Nine impenetrable particles of unequal masses

Point particles of masses 3, 6, 2, 1, 1, 6, 3, 2 and 6 keep that order in a hard box of length 1. H = −Σ(1/mᵢ)∂ᵢ², and ψ vanishes at every contact, so this is a billiard in a 9-simplex. Bound its ground energy E, in units of π².

Bounds are rounded outwards (lower ones down, upper ones up). Percentages come from the printed bounds.

Equal masses m are free fermions with E = 285/m, and adding mass lowers E, so 95/2 ≤ E ≤ 285.

Let s₀, …, s₉ be the gaps. Their product φ is positive, and its local energy Hφ/φ, whose minimum is a lower bound (Barta), is 2/(3s₀s₁) + 1/(3s₁s₂) + 1/(s₂s₃) + 2/(s₃s₄) + 2/(s₄s₅) + 1/(3s₅s₆) + 2/(3s₆s₇) + 1/(s₇s₈) + 1/(3s₈s₉). Apply AM–GM with the weights (7, 3, 6, 7, 8, 3, 5, 6, 5)/50. The resulting monomial is least at s = (7, 10, 9, 13, 15, 11, 8, 11, 11, 5)/100, so π²E ≥ 8×50³/(5⁵·7¹⁴·8¹⁶·9⁹·10¹⁰·11³³·12¹²·13¹³·15²⁰·18⁶·21⁷·30⁵)^(1/50), or E ≥ 70.56.

Dropping the kinetic energy of every (k + 1)-th particle turns it into a wall that may stand anywhere. A block between walls costs e/length², and by Hölder the blocks together cost at least (Σ∛e)³. Unequal blocks are triangles and tetrahedra, certified by finite elements. Their e and all cube roots are rounded down.

k | frozen particles | blocks' masses and e | cost
1 | 1, 3, 5, 7, 9 | (6) 1/6; (1) 1; (6) 1/6; (2) 1/2 | (0.550 + 1 + 0.550 + 0.793)³ ≥ 24.21
1 | 2, 4, 6, 8 | (3) 1/3; (2) 1/2; (1) 1; (3) 1/3; (6) 1/6 | (0.693 + 0.793 + 1 + 0.693 + 0.550)³ ≥ 51.85
2 | 1, 4, 7 | (6, 2) 1.555; (1, 6) 2.475; (2, 6) 1.555 | (1.158 + 1.352 + 1.158)³ ≥ 49.35
2 | 2, 5, 8 | (3) 1/3; (2, 1) 3.643; (6, 3) 1.214; (6) 1/6 | (0.693 + 1.538 + 1.066 + 0.550)³ ≥ 56.93
2 | 3, 6, 9 | (3, 6) 1.214; (1, 1) 5; (3, 2) 2.062 | (1.066 + 1.709 + 1.272)³ ≥ 66.28
3 | 1, 5, 9 | (6, 2, 1) 6.832; (6, 3, 2) 4.415 | (1.897 + 1.640)³ ≥ 44.24
3 | 2, 6 | (3) 1/3; (2, 1, 1) 11.25; (3, 2, 6) 4.358 | (0.693 + 2.240 + 1.633)³ ≥ 95.19
3 | 3, 7 | (3, 6) 1.214; (1, 1, 6) 8.718; (2, 6) 1.555 | (1.066 + 2.058 + 1.158)³ ≥ 78.51
3 | 4, 8 | (3, 6, 2) 4.622; (1, 6, 3) 6.416; (6) 1/6 | (1.665 + 1.858 + 0.550)³ ≥ 67.56

Each particle moves in k of its k + 1 rows, so E ≥ 24.21 + 51.85 ≥ 76.06, E ≥ (49.35 + 56.93 + 66.28)/2 ≥ 86.28 and E ≥ (44.24 + 95.19 + 78.51 + 67.56)/3 ≥ 95.16. From above, try Πsᵃ, with a power a for each gap.

gap | adjacent Σ1/m | a | Σ(1/m)/(2a − 1) | mean s
s₀ | 1/3 | 5/4 | 2/9 | 3.5/40 = 0.088
s₁ | 1/3 + 1/6 = 1/2 | 5/4 | 1/3 | 3.5/40 = 0.088
s₂ | 1/6 + 1/2 = 2/3 | 3/2 | 1/3 | 4/40 = 0.100
s₃ | 1/2 + 1 = 3/2 | 2 | 1/2 | 5/40 = 0.125
s₄ | 1 + 1 = 2 | 2 | 2/3 | 5/40 = 0.125
s₅ | 1 + 1/6 = 7/6 | 7/4 | 7/15 | 4.5/40 = 0.113
s₆ | 1/6 + 1/3 = 1/2 | 5/4 | 1/3 | 3.5/40 = 0.088
s₇ | 1/3 + 1/2 = 5/6 | 3/2 | 5/12 | 4/40 = 0.100
s₈ | 1/2 + 1/6 = 2/3 | 3/2 | 1/3 | 4/40 = 0.100
s₉ | 1/6 | 1 | 1/6 | 3/40 = 0.075

With Σ(2a + 1) = 40 and the fourth column's sum, Dirichlet's integral gives π²E ≤ 39×38×(679/180)/4. A polynomial factor improves on it:

degree | terms | E ≤ | excess over 95.19 | time
0 | 1 | 141.7 | 49% | 8 ms
1 | 10 | 138.4 | 45% | 9 ms
2 | 55 | 128.9 | 35% | 10 ms
3 | 220 | 125.2 | 32% | 80 ms

So 95.19 ≤ E ≤ 125.2, where the lower bound is the cost of freezing particles 2 and 6, since each row is a bound by itself. The last trial state has the mean gaps (0.077, 0.087, 0.098, 0.130, 0.140, 0.118, 0.088, 0.102, 0.096, 0.064).